Free energy of a mixed-spin Heisenberg cluster on an open chain of 6

Quantum spins a, c, e of size 1 and b, d, f of size 3/2 have H = ΣJ S·S′ = a·b + c·d + e·f − 2 (b·c + d·e). With ħ and Boltzmann's constant 1, bound F = −T ln Z at T = 3.

Bounds are rounded outwards (lower ones down, upper ones up), and the gaps between them come from the printed numbers.

There are 3³ × 4³ = 1728 states. With X = S(S + 1) = 2 and 15/4, the means mₙ of Hⁿ over them are m₁ = 0, m₂ = ΣJ²XX′/3 = (3×2×(15/4) + 2×4×2×(15/4))/3 = 55/2 and, with no triangles, m₃ = −ΣJ³XX′/6 = −(3×2×(15/4) − 2×8×2×(15/4))/6 = 65/4. Exact integer traces give the next ones as 44735/24, 155915/48, 16890475/96, 105751975/192.

Adding angular momenta, a·b ≥ −5/2, −2 b·c ≥ −3, c·d ≥ −5/2, −2 d·e ≥ −3 and e·f ≥ −5/2, so H ≥ −27/2. Likewise a·b ≤ 3/2, −2 b·c ≤ 5, c·d ≤ 3/2, −2 d·e ≤ 5 and e·f ≤ 3/2, so H ≤ 29/2.

Z/1728 is the mean over the spectrum of φ(x) = exp(−(1/3)x), whose derivatives alternate in sign. A Gauss, Radau or Lobatto rule replaces the spectrum by a few weighted nodes with the same first K moments. It fixes none, one or both of those two ends as nodes, and the others are the roots of an orthogonal polynomial. By Hermite's remainder it overestimates Z if it has a node at −27/2, and otherwise underestimates it.
K = 2: Radau gives (110/839) φ(−27/2) + (729/839) φ(55/27) ≈ 11.80 + 0.44, so F ≥ −29.879.
   Radau gives (841/951) φ(−55/29) + (110/951) φ(29/2) ≈ 1.664 + 0.001, so F ≤ −23.893.
K = 3: Lobatto gives 0.074945 φ(−27/2) + 0.8592 φ(45/673) + 0.06581 φ(29/2) ≈ 6.746 + 0.840 + 0.001, so F ≥ −28.444.
   Gauss, from the roots of 22x² − 13x − 605, gives 0.52813 φ(−4.9569) + 0.471874 φ(5.54782) ≈ 2.7563 + 0.0743, so F ≤ −25.485.
K = 4: Radau, from the roots of 2148x² − 8385x − 44575, gives 0.03150 φ(−27/2) + 0.63205 φ(−3.0041) + 0.3364 φ(6.908) ≈ 2.836 + 1.720 + 0.034, so F ≥ −26.936.
   Radau, from the roots of 11496x² + 31421x − 243665, gives 0.38947 φ(−6.169) + 0.58296 φ(3.436) + 0.027568 φ(29/2) ≈ 3.045 + 0.185 + 0.0002, so F ≤ −25.881.
K = 5: Lobatto, from the roots of x² − 0.4414201x − 20.98336, gives 0.0193025 φ(−27/2) + 0.504543 φ(−4.36536) + 0.458170 φ(4.80678) + 0.0179846 φ(29/2) ≈ 1.738 + 2.162 + 0.092 + 0.0001, so F ≥ −26.518.
   Gauss, from the roots of x³ − 1.548x² − 66.87x + 26.32, gives 0.2340 φ(−7.647) + 0.5889 φ(0.3910) + 0.1771 φ(8.804) ≈ 2.994 + 0.517 + 0.009, so F ≤ −26.139.
K = 6: Radau, from the roots of x³ − 5.36470x² − 51.9668x + 105.524, gives 0.009789 φ(−27/2) + 0.335275 φ(−6.06719) + 0.5292 φ(1.807) + 0.1257 φ(9.625) ≈ 0.881 + 2.533 + 0.290 + 0.005, so F ≥ −26.297.
   Radau, from the roots of x³ + 2.614x² − 55.49x − 61.90, gives 0.1713 φ(−8.364) + 0.5436 φ(−1.083) + 0.2755 φ(6.833) + 0.009606 φ(29/2) ≈ 2.783 + 0.780 + 0.028 + 8×10⁻⁵, so F ≤ −26.199.

Twenty traces took 2 s. Gaps are relative to −T ln 1728 − F, which is 3.87 at the last row's midpoint, and K = 11 is skipped.
K | F ≥ | F ≤ | gap
6 | −26.297 | −26.199 | 2.5%
7 | −26.254 | −26.227 | 0.70%
8 | −26.2384 | −26.2325 | 0.15%
9 | −26.2358 | −26.2344 | 0.036%
10 | −26.23503 | −26.23479 | 0.0062%
12 | −26.2348936 | −26.2348869 | 0.00017%
13 | −26.2348908 | −26.2348896 | 3.1×10⁻⁵%
For the lower bound at K = 6, the floor −12.31 from a certified diagonalization gives −26.280.

Lieb's coherent-state bounds put Z/1728 between those of classical spins of lengths S and S + 1. On this tree they are products of sinh(u)/u over bonds, where u is |J|/T times the two lengths. The shorter spins have u = 1/2 (×3), 1 (×2) and the longer ones 5/3 (×3), 10/3 (×2), so −34.82 ≤ F ≤ −23.70.

The susceptibility has χT = tr M²e^(−H/T)/Z, with M = ΣSᶻ. The same rules bound that trace, on the spectrum weighted by M², and it is divided by the opposite bound on Z. The mean of M² over all states is ΣX/3 = 23/4, that of M²H is (2/9)ΣJXX′ = −5/3, and higher powers of H give 8885/72, 865/48, 1949095/288, 18842785/1728. With K = 12:
T | F ≥ | F ≤ | χT ≥ | χT ≤
12 | −90.575 | −90.574 | 5.766 | 5.767
6 | −46.879 | −46.878 | 5.555 | 5.556
3 | −26.235 | −26.234 | 4.737 | 4.738
3/2 | −17.302 | −17.297 | 3.08 | 3.10
3/4 | −14.04 | −13.82 | 1.14 | 2.19